Two bosons and an impurity in a one-dimensional trap

Two identical bosons A of mass 1 and an atom B of mass 1 move on a continuous line, each in a harmonic trap with ħ = ω = 1. Pairs repel by gδ(x − x′), with g(AA) = 1 and g(AB) = 5. E is the lowest level of even parity of the internal motion, without the centre of mass's ½.

Bounds are rounded outwards (lower ones down, upper ones up). Gaps come from the printed numbers.

In mass-scaled coordinates this is a plane oscillator, where a pair of reduced mass μ makes a δ line of strength γ = g√μ: 1√(1/2) = 0.70711 for AA and 5√(1/2) = 3.5355 for AB. Each ordering fills a wedge of angle φ, with cos²φ = (1/2) × (1/2)/1² = 1/4 (60.00°) for AAB and cos²φ = (1/2) × (1/2)/1² = 1/4 (60.00°) for ABA. Free levels are 1, 3, 3, 5, 5, 5, 7, 7, …, and hard cores on all three pairs give 1 + 180°/60.00° in AAB, so 1 ≤ E ≤ 4.

In the free state with (0, 0) quanta along and across AA, √π V = 0.70711 + 2 × 3.5355 ≈ 7.778, so first order estimates 1 + 7.778/√π = 5.388, beyond even the hard-core value.

Weinstein weakens each line by letting it act on only n Hermite modes. With G their free resolvent, each negative eigenvalue of 1/γ + G(ε) is a level lifted above ε. Take ε = 2.25 and the mode exp(−x²/2), which leaves 1.75 for the motion across. On one line G = Γ(−0.625)/2Γ(−0.125) = 0.2175. Between lines √π G = Σⱼ C(2j, j) 4⁻ʲ cos²ʲφ/(2j + 1 − ε):
AA and AB: −1/1.25 + (1/8)/0.75 + (3/128)/2.75 + (5/1024)/4.75 + 0.00107/6.75 + …, so the whole series gives G = −0.3518
AB and the other AB: −1/1.25 + (1/8)/0.75 + (3/128)/2.75 + (5/1024)/4.75 + 0.00107/6.75 + …, so G = −0.3518.
On AA and the normalized sum of the AB modes (whose coupling to AA gains √2), 1/γ + G = [[1.4142 + 0.2175, −0.4975], [−0.4975, 0.2828 + 0.2175 − 0.3518]], with eigenvalues −0.0029 and 1.78. Of one free level under 2.25, none can stay, so E ≥ 2.25. At 2.3, [[1.678, −0.463], [−0.463, 0.219]] lifts zero of one, too few.

Rayleigh–Ritz with polynomials in each wedge's polar coordinates gives upper bounds. Gaps are relative to the shift from 1, about 1.62.
n | trial functions | lower | upper | gap | time
1 | 6 | 2.25 | 2.71 | 28% | 60 ms
2 | 15 | 2.584 | 2.618 | 2.1% | 80 ms
4 | 45 | 2.6113 | 2.6167 | 0.33% | 90 ms
8 | 91 | 2.6153 | 2.6167 | 0.086% | 0.10 s
16 | 191 | 2.61625 | 2.61664 | 0.024% | 0.22 s
32 | 305 | 2.61651 | 2.61664 | 0.0080% | 0.53 s
So 2.61651 ≤ E ≤ 2.61664. Eight modes give 2.245 without AA (whose trial ⟨V⟩ is 0.283) and 1.306 without AB (whose trial ⟨V⟩ is 0.313).

The same methods enclose the other low levels of this symmetry.
level | free | bounds (lower at n = 8) | all cores hard
second | 3 | [3.607142, 3.607199] | 1 + 180°/60.00° ≈ 4.000 in ABA
third | 3 | [4.4920, 4.4962] | 3 + 180°/60.00° ≈ 6.000 in AAB
fourth | 5 | [5.49089, 5.49100] | 3 + 180°/60.00° ≈ 6.000 in ABA
fifth | 5 | [5.627741, 5.627812] | 1 + 360°/60.00° ≈ 7.000 in AAB
sixth | 5 | [6.3954, 6.4040] | 5 + 180°/60.00° ≈ 8.000 in AAB

Scaling all couplings:
g(AA), g(AB) | lower at n = 16 | upper
0.1, 0.5 | 1.380799 | 1.380819
0.5, 2.5 | 2.19354 | 2.19386
2, 10 | 3.01862 | 3.01891
10, 50 | 3.716007 | 3.716034